Free energy of a spin-1 Heisenberg cluster of six sites

Quantum spins a, b, c, d, e, f of size 1 have H = ΣJ S·S′ = a·c + b·d + b·e + c·e − 2 (b·c + d·f). With ħ and Boltzmann's constant 1, bound F = −T ln Z at T = 2.

Bounds are rounded outwards (lower ones down, upper ones up), and the gaps between them come from the printed numbers.

There are 3⁶ = 729 states. With X = S(S + 1) = 2, the means mₙ of Hⁿ over them are m₁ = 0, m₂ = ΣJ²XX′/3 = (4×2² + 2×4×2²)/3 = 16 and, with one triangle, bce, m₃ = (2/3)ΣΠ(JX) − ΣJ³XX′/6 = (2/3)(−16) − (−48)/6 = −8/3. Exact integer traces give the next ones as 5680/9, −7120/27, 304136/9, −1928360/81.

Adding angular momenta, c·(a + e) ≥ −3, −2 b·c ≥ −2, b·(d + e) ≥ −3 and −2 d·f ≥ −2, so H ≥ −10. Likewise c·(a + e) ≤ 2, −2 b·c ≤ 4, b·(d + e) ≤ 2 and −2 d·f ≤ 4, so H ≤ 12.

Z/729 is the mean over the spectrum of φ(x) = exp(−(1/2)x), whose derivatives alternate in sign. A Gauss, Radau or Lobatto rule replaces the spectrum by a few weighted nodes with the same first K moments. It fixes none, one or both of those two ends as nodes, and the others are the roots of an orthogonal polynomial. By Hermite's remainder it overestimates Z if it has a node at −10, and otherwise underestimates it.
K = 2: Radau gives (4/29) φ(−10) + (25/29) φ(8/5) ≈ 20.471 + 0.387, so F ≥ −19.259.
   Radau gives (9/10) φ(−4/3) + (1/10) φ(12) ≈ 1.753 + 0.0002, so F ≤ −14.306.
K = 3: Lobatto gives (30/341) φ(−10) + (936/1085) φ(1/3) + (19/385) φ(12) ≈ 13.057 + 0.730 + 0.0001, so F ≥ −18.431.
   Gauss, from the roots of 6x² + x − 96, gives 0.48959 φ((−1 − √2305)/12) + 0.51041 φ((−1 + √2305)/12) ≈ 3.773 + 0.072, so F ≤ −15.876.
K = 4: Radau, from the roots of 741x² − 1984x − 8484, gives 0.039459 φ(−10) + 0.602741 φ(−2.30017) + 0.3578 φ(4.978) ≈ 5.8562 + 1.9037 + 0.0297, so F ≥ −17.289.
   Radau, from the roots of 195x² + 454x − 2558, gives 0.36933 φ(−4.9685) + 0.6125 φ(2.640) + 0.01815 φ(12) ≈ 4.429 + 0.164 + 4×10⁻⁵, so F ≤ −16.232.
K = 5: Lobatto, from the roots of 167427x² − 102414x − 2032226, gives 0.02844 φ(−10) + 0.49880 φ(−3.1915) + 0.4632 φ(3.803) + 0.009552 φ(12) ≈ 4.221 + 2.460 + 0.069 + 2×10⁻⁵, so F ≥ −17.003.
   Gauss, from the roots of 7587x³ + 2346x² − 298874x − 17304, gives 0.19629 φ(−6.4045) + 0.5938 φ(−0.05788) + 0.2099 φ(6.153) ≈ 4.826 + 0.611 + 0.010, so F ≤ −16.573.
K = 6: Radau, from the roots of x³ − 3.0611x² − 30.369x + 36.308, gives 0.015875 φ(−10) + 0.29995 φ(−4.8140) + 0.5355 φ(1.116) + 0.1487 φ(6.759) ≈ 2.3561 + 3.3296 + 0.3065 + 0.0051, so F ≥ −16.766.
   Radau, from the roots of x³ + 2.67745x² − 33.8792x − 33.3471, gives 0.15064 φ(−6.8914) + 0.5526 φ(−0.9390) + 0.2927 φ(5.153) + 0.004078 φ(12) ≈ 4.725 + 0.884 + 0.022 + 1×10⁻⁵, so F ≤ −16.639.

Twenty traces took 0.3 s. Gaps are relative to −T ln 729 − F, which is 3.52 at the last row's midpoint, and K = 11 is skipped.
K | F ≥ | F ≤ | gap
6 | −16.766 | −16.639 | 3.6%
7 | −16.727 | −16.687 | 1.1%
8 | −16.7038 | −16.6945 | 0.26%
9 | −16.7010 | −16.6985 | 0.071%
10 | −16.69957 | −16.69908 | 0.014%
12 | −16.699352 | −16.699334 | 0.00051%
13 | −16.6993462 | −16.6993431 | 8.8×10⁻⁵%
For the lower bound at K = 6, the bond-by-bond floor −12 gives −16.835, and the floor −9.42 from a certified diagonalization gives −16.749.

The susceptibility has χT = tr M²e^(−H/T)/Z, with M = ΣSᶻ. The same rules bound that trace, on the spectrum weighted by M², and it is divided by the opposite bound on Z. The mean of M² over all states is ΣX/3 = 4, that of M²H is (2/9)ΣJXX′ = 0, and higher powers of H give 1360/27, −128/27, 137312/81, −114880/243. With K = 12:
T | F ≥ | F ≤ | χT ≥ | χT ≤
8 | −53.730 | −53.729 | 3.896 | 3.897
4 | −28.308 | −28.307 | 3.629 | 3.630
2 | −16.700 | −16.699 | 2.989 | 2.990
1 | −12.040 | −12.034 | 2.26 | 2.29
1/2 | −10.48 | −10.33 | 1.41 | 2.71